Ground-state energy of soft matter in 3 dimensions with the contact repulsion max(0, 1 − r/2.2)³

Identical classical particles lie in 3 dimensions at mean density 1, with the pair energy v(r) = max(0, 1 − r/2.2)³. They may coincide. Bound e₀, the infimum of the energy per particle e over all periodic configurations, with any cell and any number of particles in it.

Bounds are rounded outwards (lower ones down, upper ones up). Unless stated otherwise, gaps come from the printed bounds, and shares of the gap are rounded so that they add up.

Poisson summation gives, for any smooth and rapidly falling radial h,
e = [ĥ(0) − h(0)]/2 + ½ Σ n (v − h)(r) + ½ Σ m ĥ(k),
where n is the mean number of partners at distance r, m ≥ 0 is the Bragg intensity at |k| > 0 (1 for each reciprocal vector of a lattice), and transforms use exp(−2πik·x). The first term is Cohn and Kumar's bound if h ≤ v and ĥ ≥ 0. Numerically v̂(0) = 2.2301, and v̂ stays above −10⁻⁵ up to k = 4.

The best trial crystal from a wider scan, and four of its rivals, with each pair on a site costing v(0) = 1. Both v and e use the unrounded r, and e covers all shells, with the tail bounded.
crystal | per site | first three r (n) on other sites | v(r) | e, at most
ideal hcp | 1 | 1.122 (12), 1.587 (6), 1.833 (2) | 0.117, 0.0216, 0.00464 | 0.78863
fcc | 1 | 1.122 (12), 1.587 (6), 1.944 (24) | 0.117, 0.0216, 0.00157 | 0.78863
bcc | 1 | 1.091 (8), 1.26 (6), 1.782 (12) | 0.128, 0.0780, 0.00687 | 0.78902
simple cubic | 2 | 1.26 (12), 1.782 (24), 2.182 (16) | 0.0780, 0.00687, 5.25×10⁻⁷ | 1.051
fcc | 2 | 1.414 (24), 2 (12), 2.449 (48) | 0.0456, 0.000751, 0 | 1.052

A certificate of degree 3. With x = 0.5πr² and y = πk²/0.5, the transform takes x, x², x³ times e⁻ˣ to 1.5 − y, 3.75 − 5y + y², 13.125 − 26.25y + 10.5y² − y³ times 0.5^(−3/2) e⁻ʸ. So
h = (0.506 + 0.13x + 0.0431x² − 0.0106x³) e⁻ˣ has
ĥ = 0.5^(−3/2) (0.7235 − 0.06725y − 0.0682y² + 0.0106y³) e⁻ʸ.
Interval arithmetic proves h ≤ v and ĥ ≥ 0. It's nearly tight at r = 1.11 (v = 0.1216, h = 0.1216), r = 1.99 (v = 0.0008697, h = 0.0008569) and k = 0.87 (ĥ = 3.3×10⁻⁵). With ĥ(0) = 2.0464 it gives e₀ ≥ 0.770.

Higher degrees, verified in the same way, with the best of five widths. Gaps are relative to the correlation energy, 0.3265, by which the upper bound undercuts the 1.1151 of uncorrelated particles. The shells (uncertified) are the first with a weight over 0.001 in the relaxed optimum, the cheapest n, m ≥ 0 that obey Poisson's formula to that degree. No configuration need have them.
degree | x/πr² | r (n) | k (m) | lower bound | gap | seconds (for that width)
3 | 0.5 | 1.115 (12.4), 1.99 (51.9) | 0.868 (1.85) | 0.7707 | 5.5% | 0.04
7 | 0.5 | 1.146 (13.7), 1.942 (36.3), 2.699 (72.4) | 1.148 (13.9) | 0.78246 | 1.9% | 0.07
15 | 1 | 1.138 (13.1), 1.708 (6.76), 2.002 (30.4) | 0.856 (0.0064), 1.139 (13.2) | 0.78562 | 0.92% | 0.09
27 | 0.8 | 1.137 (13), 1.707 (6.95), 1.999 (29.6) | 0.855 (0.047), 1.141 (13.2) | 0.78578 | 0.87% | 0.2
41 | 1 | 1.137 (13), 1.708 (7.03), 1.999 (29.5) | 0.855 (0.047), 1.141 (13.2) | 0.78579 | 0.87% | 0.3
So 0.78579 ≤ e₀ ≤ 0.78863.

The gap, from unrounded values, shell by shell in the best trial state:
shell | n or m | share of gap
r = 1.122 | 12 | 1.4%
r = 1.587 | 6 | 2.5%
r = 1.833 | 2 | 0.2%
k = 1.029 | 1.5 | 12.7%
k = 1.091 | 2 | 4.4%
k = 1.164 | 9 | 4.5%
Farther shells supply 74.3%.

The last h also proves e₀ ≥ 1.034568ρ − 0.248778 at every density ρ.